Free energy of a spin-1/2 Heisenberg cluster of seven sites

Quantum spins a, b, c, d, e, f, g of size 1/2 have H = ΣJ S·S′ = a·b + b·c + b·d + b·e + c·f + c·g + f·g. With ħ and Boltzmann's constant 1, bound F = −T ln Z at T = 1/2.

Bounds are rounded outwards (lower ones down, upper ones up), and the gaps between them come from the printed numbers.

There are 2⁷ = 128 states. With X = S(S + 1) = 3/4, the means mₙ of Hⁿ over them are m₁ = 0, m₂ = ΣJ²XX′/3 = (7×(3/4)²)/3 = 21/16 and, with one triangle, cfg, m₃ = (2/3)ΣΠ(JX) − ΣJ³XX′/6 = (2/3)(27/64) − (63/16)/6 = −3/8. Exact integer traces give the next ones as 945/256, −45/16, 52917/4096, −31479/2048.

Adding angular momenta, b·(a + c + d + e) ≥ −3/2 and (c·f + c·g + f·g) ≥ −3/4, so H ≥ −9/4. Parallel spins give the ceiling 7/4.

Z/128 is the mean over the spectrum of φ(x) = exp(−2x), whose derivatives alternate in sign. A Gauss, Radau or Lobatto rule replaces the spectrum by a few weighted nodes with the same first K moments. It fixes none, one or both of those two ends as nodes, and the others are the roots of an orthogonal polynomial. By Hermite's remainder it overestimates Z if it has a node at −9/4, and otherwise underestimates it.
K = 2: Radau gives (7/34) φ(−9/4) + (27/34) φ(7/12) ≈ 18.53 + 0.25, so F ≥ −3.893.
   Radau gives (7/10) φ(−3/4) + (3/10) φ(7/4) ≈ 3.137 + 0.009, so F ≤ −2.999.
K = 3: Lobatto gives (21/160) φ(−9/4) + (343/520) φ(−3/28) + (87/416) φ(7/4) ≈ 11.81 + 0.82 + 0.01, so F ≥ −3.695.
   Gauss, from the roots of 112x² + 32x − 147, gives 0.4381 φ((−4 − √1045)/28) + 0.5619 φ((−4 + √1045)/28) ≈ 5.868 + 0.074, so F ≤ −3.317.
K = 4: Radau, from the roots of 464x² − 344x − 331, gives (139/1396) φ(−9/4) + 0.5097 φ(−0.5517) + 0.3907 φ(1.293) ≈ 8.96 + 1.54 + 0.03, so F ≥ −3.604.
   Radau, from the roots of 1008x² + 1400x − 489, gives 0.2696690 φ(−1.677995) + 0.5651 φ(0.2891) + (417/2524) φ(7/4) ≈ 7.732 + 0.317 + 0.005, so F ≤ −3.469.
K = 5: Lobatto, from the roots of 1952x² + 396x − 1195, gives 0.08352 φ(−9/4) + 0.368257 φ(−0.890409) + 0.4175 φ(0.6875) + 0.1307 φ(7/4) ≈ 7.518 + 2.185 + 0.106 + 0.004, so F ≥ −3.568.
   Gauss, from the roots of 4448x³ + 3024x² − 11646x − 2301, gives 0.18204 φ(−1.9093) + 0.5054 φ(−0.1908) + 0.3126 φ(1.420) ≈ 8.290 + 0.740 + 0.018, so F ≤ −3.527.
K = 6: Radau, from the roots of x³ − 0.3157x² − 1.880x + 0.1929, gives 0.06964 φ(−9/4) + 0.2234 φ(−1.276) + 0.4406 φ(0.1014) + 0.2664 φ(1.490) ≈ 6.269 + 2.867 + 0.360 + 0.014, so F ≥ −3.553.
   Radau, from the roots of x³ + 1.47250x² − 1.51736x − 0.901838, gives 0.148361 φ(−2.00496) + 0.4317 φ(−0.4554) + 0.3160 φ(0.9878) + 0.1039 φ(7/4) ≈ 8.181 + 1.073 + 0.044 + 0.003, so F ≤ −3.541.

Twenty traces took <0.01 s. Gaps are relative to −T ln 128 − F, which is 1.12 at the last row's midpoint, and K = 11 is skipped.
K | F ≥ | F ≤ | gap
6 | −3.553 | −3.541 | 1.1%
7 | −3.5475 | −3.5447 | 0.25%
8 | −3.54657 | −3.54600 | 0.051%
9 | −3.54632 | −3.54620 | 0.011%
10 | −3.546284 | −3.546266 | 0.0016%
12 | −3.54627647 | −3.54627604 | 3.8×10⁻⁵%
For the lower bound at K = 6, the bond-by-bond floor −21/4 gives −3.702.

The susceptibility has χT = tr M²e^(−H/T)/Z, with M = ΣSᶻ. The same rules bound that trace, on the spectrum weighted by M², and it is divided by the opposite bound on Z. The mean of M² over all states is ΣX/3 = 7/4, that of M²H is (2/9)ΣJXX′ = 7/8, and higher powers of H give 163/64, 247/128, 6967/1024, 7207/2048. With K = 12:
T | F ≥ | F ≤ | χT ≥ | χT ≤
2 | −10.040 | −10.039 | 1.359 | 1.360
1 | −5.504 | −5.503 | 1.101 | 1.102
1/2 | −3.547 | −3.546 | 0.915 | 0.916
1/4 | −2.779 | −2.778 | 0.952 | 0.954
1/8 | −2.473 | −2.468 | 1.03 | 1.09